The saturation field of the spin-1 Heisenberg J₁–J₃ chain

Each site n ∈ ℤ has a spin Sₙ of length 1 (ħ = 1), and

H = H₀ − h Sᶻ_total, with H₀ = Σₙ [Sₙ·Sₙ₊₁ + Sₙ·Sₙ₊₃].

Bracket h_sat, the least h at which the polarized state is a ground state.

Upper bounds are rounded up.

The polarized state has ⟨H₀⟩ = 2 per site. A magnon (one spin lowered by a step) of momentum k costs h + T(k), with T(k) = −4 + 2 cos k + 2 cos 3k.

With u = cos k, h + T = h + 8u³ − 4u − 4. This is h at k = 0 and h − 8 at k = π. Over all k, the largest root in h occurs at k = π. Below it a magnon lowers the energy, so h_sat ≥ h₁ = 8, where h + T = 8(u + 1)(u² − u + 0.5).

For each spin let ν = s − Sᶻ and β = S⁺/√(2s). Then, summing the quadratic form over sites, H = const + β†(h + T)β + V, with

V = Σₙ [νₙνₙ₊₁ + νₙνₙ₊₃ + (h − 4) νₙ(νₙ − 1)/2].

At h = 8, with |A|² = A†A, β†(h + T)β = Σₙ [(1/2) |S⁺ₙ + S⁺ₙ₊₁|² + (1/2) |S⁺ₙ + S⁺ₙ₊₃|²]. Every part is nonnegative at h₁, so h_sat = h₁ exactly.

For comparison, H is the sum of the translates of

K = (1/3) (S₁·S₂ + S₂·S₃ + S₃·S₄) + S₁·S₄ − h[(1/4) (Sᶻ₁ + Sᶻ₂ + Sᶻ₃ + Sᶻ₄)],

whose polarized state lies below all its states with 1, 2, 3 and 4 magnons beyond h ≈ 9.6481, 7.796, 6.273 and 5.097 respectively (no larger number needs more than the highest of these), so h_sat ≤ 9.649. Adding to K the best terms that cancel between translates gives 8.00001.

With coupling g on Sₙ·Sₙ₊₃, the cluster S₁…S₅ confirms each h₁ as h_sat to 0.00001:

g | h₁ | reached at
−1 | 16√3/9 ≈ 3.0792 | k ≈ 0.696π
0.25 | 5 | k = π
0.5 | 6 | k = π
1.5 | 10 | k = π
2 | 12 | k = π
3 | 16 | k = π